Entropy of the five-colouring problem on a two-dimensional net with coordination 5, 6 and 7

The infinite net has sites A, B and C in each cell (x,y). The bonds are A–A(0,1), A–B, A–B(0,−1), A–B(0,1), A–C(−1,0), A–C(−1,−1), B–C, B–C(0,−1), B–C(0,1) and their translates, where a bare letter means cell 0. Each site has one of the colours a, b, c, d, e, and δᵢⱼ is 1 for equal colours and 0 otherwise. The Boltzmann weight has a factor (1 − δᵢⱼ) for each bond. Z sums these weights on a box of N sites with free boundaries. Bound p = lim (ln Z)/N, the entropy per site.

Bounds are rounded outwards (lower ones down, upper ones up), and the gaps between them come from the printed numbers.

Label sublattices by y mod 2, and give the states a, b, c, d, e independent probabilities (0, 0, 0, 1, 0) on A₀; (1, 0, 0, 0, 0) on A₁; (0, 0, 0, 0, 1) on B; (0, 1/2, 1/2, 0, 0) on C, which breaks no exclusion. No state has an entropy above p, so p ≥ 0.2310.

Order the sites by y, then x, then letter, and write the weight as a product of one factor W per site, which depends on that site and on a few earlier ones, its shield. Summing over the last site turns its W into a number R(shield), and so on backwards, so each site multiplies Z by between min R and max R. Moving a positive factor from some sites in one W to their translates in another leaves p unchanged, and can make R more even. Each site is numbered 0, and its shield 1, 2, … is the first k of its list, but always includes those before the semicolon, with which it interacts.
A: C(−1,0), B(0,−1), A(0,−1), C(−1,−1); C(0,−1), B(−1,0), A(1,−1), B(1,−1)
B: A, C(0,−1), A(0,−1); C(−1,0), B(0,−1), A(1,−1), B(1,−1), B(−1,0)
C: B, B(0,−1); A(1,−1), B(1,−1), A, C(0,−1), C(1,−1), C(−1,0)
Shield states are listed up to permuting the colours. States that break an exclusion within the shield cannot occur, and are left out.

With nothing moved, only the sites that interact with site 0 matter.
A: With the exclusion already obeyed on 2–3 and 3–4, W = (1 − δ₀₁)(1 − δ₀₂)(1 − δ₀₃)(1 − δ₀₄), so R(aaba) = R(abab) = 3, R(abcd) = 1, and otherwise R = 2.
B: With the exclusion already obeyed on 1–3, W = (1 − δ₀₁)(1 − δ₀₂)(1 − δ₀₃), so R(aab) = R(abb) = 3, R(abc) = 2.
C: W = (1 − δ₀₁)(1 − δ₀₂), so R(aa) = 4, R(ab) = 3.
Hence 1 × 2 × 3 ≤ e^(3p) ≤ 3 × 3 × 4, and 0.597 ≤ p ≤ 1.195.

At k = 4, move factors from 2,4 of A to 0,4 of B.
A: With the exclusion already obeyed on 2–3 and 3–4, W = (1 − δ₀₁)(1 − δ₀₂)(1 − δ₀₃)(1 − δ₀₄) · (2/3)^δ₂₄, so R(abcb) = 2×2/3 = 4/3, R(abcd) = 1, and otherwise R = 2.
B: With the exclusion already obeyed on 1–3 and 1–4, W = (1 − δ₀₁)(1 − δ₀₂)(1 − δ₀₃) · (3/2)^δ₀₄, so R(aabb) = R(abbb) = 3, R(aabc) = R(abbc) = 3/2 + 2 = 7/2, R(abcb) = R(abcc) = 2, R(abcd) = 3/2 + 1 = 5/2.
C: With the exclusion already obeyed on 3–4, W = (1 − δ₀₁)(1 − δ₀₂), so R(aaab) = R(aaba) = R(aabc) = 4, and otherwise R = 3.
Hence 1 × 2 × 3 ≤ e^(3p) ≤ 2 × 7/2 × 4, and 0.597 ≤ p ≤ 1.111.

At k = 5, move factors from 2,4 of A to 0,4 of B; 1,2 of B to 0,5 of A; 2,3 of B to 0,5 of C and 1,2 of C to 0,5 of B.
A: With the exclusion already obeyed on 2–3, 3–4 and 2–5, W = (1 − δ₀₁)(1 − δ₀₂)(1 − δ₀₃)(1 − δ₀₄) · (2/3)^δ₂₄ · (4/3)^δ₀₅, so R(aabac) = R(ababc) = 8/9 + 2×2/3 = 20/9, R(aabcd) = R(abacd) = R(abcad) = 4/3 + 1 = 7/3, R(abcba) = R(abcbc) = R(abcde) = 2×2/3 = 4/3, R(abcbd) = 8/9 + 2/3 = 14/9, R(abcda) = R(abcdc) = R(abcdd) = 1, and otherwise R = 2.
B: With the exclusion already obeyed on 1–3, 1–4, 1–5, 2–5 and 3–5, W = (1 − δ₀₁)(1 − δ₀₂)(1 − δ₀₃) · (3/2)^δ₀₄ · (3/4)^(−δ₀₅ + δ₁₂ + δ₂₃), so R(aabbc) = R(abbbc) = 1 + 2×3/4 = 5/2, R(aabcc) = R(abbcc) = R(abcdd) = 3/2 + 2×3/4 = 3, R(aabcd) = R(abbcd) = 9/8 + 1 + 3/4 = 23/8, R(abcbd) = R(abccd) = 4/3 + 1 = 7/3, R(abcde) = 3/2 + 4/3 = 17/6.
C: With the exclusion already obeyed on 3–4, 1–5 and 2–5, W = (1 − δ₀₁)(1 − δ₀₂) · (4/3)^(δ₀₅ − δ₁₂), so R(aaabb) = R(aaabc) = R(aabab) = R(aabac) = R(aabcb) = R(aabcc) = R(aabcd) = 1 + 3×3/4 = 13/4, and otherwise R = 10/3.
Hence 1 × 7/3 × 13/4 ≤ e^(3p) ≤ 7/3 × 3 × 10/3, and 0.675 ≤ p ≤ 1.050.

Next, arbitrary moved factors are optimized for each side separately, the lower one by a local search. The upper bound is then the Markov entropy decomposition, which replaces the entropy per site by that of a site given its shield. Gaps are relative to Δ ≈ 0.922, the midpoint of the best bounds.
k | shield states | p ≥ | p ≤ | gap/Δ | time
2 | 12 | 0.597 | 1.195 | 65% | 0.09 s
3 | 15 | 0.597 | 1.195 | 65% | 0.08 s
4 | 24 | 0.597 | 1.106 | 55% | 0.1 s
5 | 50 | 0.730 | 1.014 | 31% | 0.1 s
6 | 128 | 0.805 | 0.970 | 18% | 0.1 s
7 | 474 | 0.847 | 0.963 | 13% | 0.3 s
8 | 1,822 | 0.897 | 0.947 | 5.4% | 1 s

Adding B(1,−1) for A, B(−1,0) for B and C(−1,0) for C at k = 8 divides the gap by 2.3, while adding A(1,−1) for C at k = 3 doesn't change it to the digits shown. The Bethe approximation, 0.9400, is not excluded by the bounds. At k = 7, the upper bound is 1.195 with nothing moved, no better with one-site factors, 0.992 with pairs, 0.974 with triples and 0.963 with four-site factors, as with all factors.